Eleven neutrons in the 0i13/2 shell with a Gaussian force: bounds on the lowest I = 13/2 level

Eleven neutrons occupy one j = 13/2 orbit, a finite basis of 14 states, as in the simplest model of ¹⁹³Pb on a ¹⁸²Pb core. In MeV,
H = −2 n₀ − 0.92 n₂ − 0.36 n₄ − 0.13 n₆ + 0.02 n₈ + 0.16 n₁₀ + 0.3 n₁₂,
where n_J counts the pairs of angular momentum J = 0, 2, …, 12. The pair energies come, scaled and rounded, from an attraction ∝ exp(−r²/μ²) in even partial waves, and a repulsion half as strong in odd ones, with μ = 1 in units of the oscillator length. Bound E, the lowest of the two levels with total spin I = 13/2.

Bounds are rounded outwards (lower ones down, upper ones up), and the certificate's collected terms down. Gaps and percentages come from the printed numbers.

⟨H⟩ depends only on the mean n_J ≥ 0, so minimizing it under any conditions that every state obeys bounds E from below. There are 11·10/2 = 55 pairs, so E ≥ 55·(−2) = −110. Written as a sum over pairs, I² fixes X = 6 n₂ + 20 n₄ + 42 n₆ + 72 n₈ + 110 n₁₀ + 156 n₁₂ at I(I + 1) + 11·9·j(j + 1) = 195/4 + 19305/4 = 4875. These sum rules give −38.13, at n₀ = 95/4 and n₁₂ = 125/4.

The square of the rank-k multipole operator (k = 2, …, 13) can't be negative. Recoupled into pairs, it is G_k = 11 + 2 Σ R_k(J) n_J ≥ 0, with R_k(J) = −14{13/2 13/2 J; 13/2 13/2 k} (a 6j symbol). The three holes form pairs too. In a channel of w = 2J + 1 states, reordering the operators counts h_J = n_J + w(1 − 2·11/14) ≥ 0 of them, so n₀ ≥ 4/7, n₂ ≥ 20/7, n₄ ≥ 36/7, n₆ ≥ 52/7, n₈ ≥ 68/7, n₁₀ ≥ 12 and n₁₂ ≥ 100/7. With v particles unpaired (the seniority), the quasi-spin Casimir gives n₀ = (11 − v)(5 − v)/28. The levels divide into 1 with v = 1 and 1 with v = 3, so n₀ ≤ 10/7.

Of these 20 inequalities the minimum violates twelve. Each step imposes the violated one that raises the bound most. Only the closest runners-up are named, and bounds come from the unrounded minima.
1. G₁₃ ≈ 11 − 2 n₀ − 1.3 n₂ − 0.4673 n₄ − 0.0885 n₆ − 0.008 n₈ − 0.0003 n₁₀ − 3×10⁻⁶ n₁₂ is −36.5 there. Imposing G₁₃ ≥ 0 gives E ≥ −5.40, at n₀ ≈ 5.36, n₈ ≈ 34.15 and n₁₂ ≈ 15.49. In its place, G₃ (which was −59) would give −11.20, n₀ ≤ 10/7 would give −15.11 and G₅ (which was −62) would give −19.79.
2. Imposing n₀ ≤ 10/7 gives E ≥ −2.93, at n₀ = 10/7, n₂ ≈ 4.60, n₆ ≈ 24.50 and n₁₂ ≈ 24.48. In its place, G₁₁ (which was −11) would give −4.02, n₂ ≥ 20/7 would give −4.16 and n₄ ≥ 36/7 would give −4.37.
3. Imposing n₄ ≥ 36/7 gives E ≥ −2.66, at n₀ = 10/7, n₂ ≈ 3.02, n₄ = 36/7, n₆ ≈ 20.43 and n₁₂ ≈ 24.97. In its place, n₁₀ ≥ 12 would give −2.76.
4. Imposing n₁₀ ≥ 12 gives E ≥ −2.49, at n₀ = 10/7, n₂ ≈ 3.38, n₄ = 36/7, n₆ ≈ 15.12, n₁₀ = 12 and n₁₂ ≈ 17.93. In its place, G₄ (which was −26) would give −2.55.
5. G₃ = 11 − (48620 n₀ + 31603 n₂ + 2105 n₄ − 19994 n₆ − 16654 n₈ + 10725 n₁₀ + 17303 n₁₂)/24310 is −2.32 there. Imposing G₃ ≥ 0 gives E ≥ −2.41, at n₀ = 10/7, n₂ ≈ 4.18, n₄ = 36/7, n₆ ≈ 1.87, n₈ ≈ 16.54, n₁₀ = 12 and n₁₂ ≈ 13.83. In its place, n₈ ≥ 68/7 would give −2.44.
6. G₅ = 11 − (184756 n₀ + 39083 n₂ − 81415 n₄ − 2886 n₆ + 64614 n₈ − 60159 n₁₀ + 73931 n₁₂)/92378 is −3.86 there. Imposing G₅ ≥ 0 gives E ≥ −2.21, at n₀ = 10/7, n₂ ≈ 3.51, n₄ = 36/7, n₆ ≈ 7.62, n₈ ≈ 9.95, n₁₀ = 12 and n₁₂ ≈ 15.35. In its place, n₆ ≥ 52/7 would give −2.21.
Now all 20 hold, and G₁₃ is no longer tight. For a certificate, subtract the conditions with rounded multipliers, collect terms, and give all 55 pairs the lowest coefficient:
H ≥ H − 0.7894 (10/7 − n₀) − 0.1031 h₄ − 0.05883 h₁₀ − 0.2368 G₃ − 0.05127 G₅ − 0.007333 (X − 4875)
≥ 32.6880 − 0.6345 n₀ − 0.6345 n₂ − 0.6345 n₄ − 0.6344 n₆ − 0.6344 n₈ − 0.6344 n₁₀ − 0.6344 n₁₂
≥ 32.6880 − 55·0.6345 ≥ −2.21.
Leaving out one group at a time, the linear program falls to −2.53 without seniority, to −2.40 without the odd-rank G_k and to −2.34 without the hole pairs, and can spare the even-rank G_k.

Trial states in this sector bound E from above. One of greatest G₂, with n_J ≈ 1.15, 2.86, 6.13, 7.83, 9.75, 12.01, 15.28, gives E ≤ −1.44. The best I = 13/2 vector in 14 determinants (8 ms), with n_J ≈ 1.43, 2.98, 5.34, 7.73, 10.13, 12.52, 14.87, gives E ≤ −1.86. (The state of seniority 1 does as well, to two decimals.) The best vector's excess of 0.35 MeV over −2.21 comes from the certificate's terms (multiplier times value in the unrounded state), led by 0.2368·1.00 for G₃ (68%), 0.05127·1.00 for G₅ (15%), 0.05883·0.516 for h₁₀ (9%) and 0.1031·0.201 for h₄ (6%).

For O of the form a†a†a† (T1) or a†a†a (T2), the three-body terms of O†O + OO† ≥ 0 cancel, which leaves 34 matrix conditions on the n_J, of size ≤ 7. Step 6 violates ten, above all T2 at rank 7/2. That one implies −128 n₀ − 64 n₂ + 124 n₄ + 37 n₆ − 47 n₈ + 92 n₁₀ − 78 n₁₂ ≥ 0, where step 6 has −49, and this cut alone gives −2.17. With all 34, a minimum (uncertified) has n_J ≈ 1.43, 3.34, 5.21, 7.61, 9.93, 12.40, 15.08.
conditions | E ≥ | gap | time
sum rules | −38.13 | 2185% | <1 ms
linear program | −2.21 | 21% | 1 ms
+ T1 | −2.21 | 21% | 20 ms
+ T2 | −2.10 | 14% | 40 ms
Gaps to the upper bound are shares of the 1.66 MeV of binding below −0.20, the mean energy of all states. So −2.10 ≤ E ≤ −1.86 MeV, with the lower bound from the T2 row, whose own certificate isn't printed.

Nearby spins have these numbers of levels, two lower bounds and upper bound.
I | levels | linear program | + T1, T2 | E ≤
5/2 | 1 | −1.75 | −1.56 | −0.53
7/2 | 1 | −1.70 | −1.51 | −0.62
9/2 | 2 | −1.64 | −1.46 | −0.98
11/2 | 2 | −1.56 | −1.39 | −1.26
13/2 | 2 | −2.21 | −2.10 | −1.86
15/2 | 2 | −1.36 | −1.20 | −0.78
17/2 | 2 | −1.23 | −1.07 | −0.79
19/2 | 1 | −1.10 | −0.93 | −0.21
The ground state lies at or below −1.86. Run on all 15 possible spins, listed or not, the linear program proves that it has I = 13/2, the least bound among the rest being −1.79 at I = 3/2.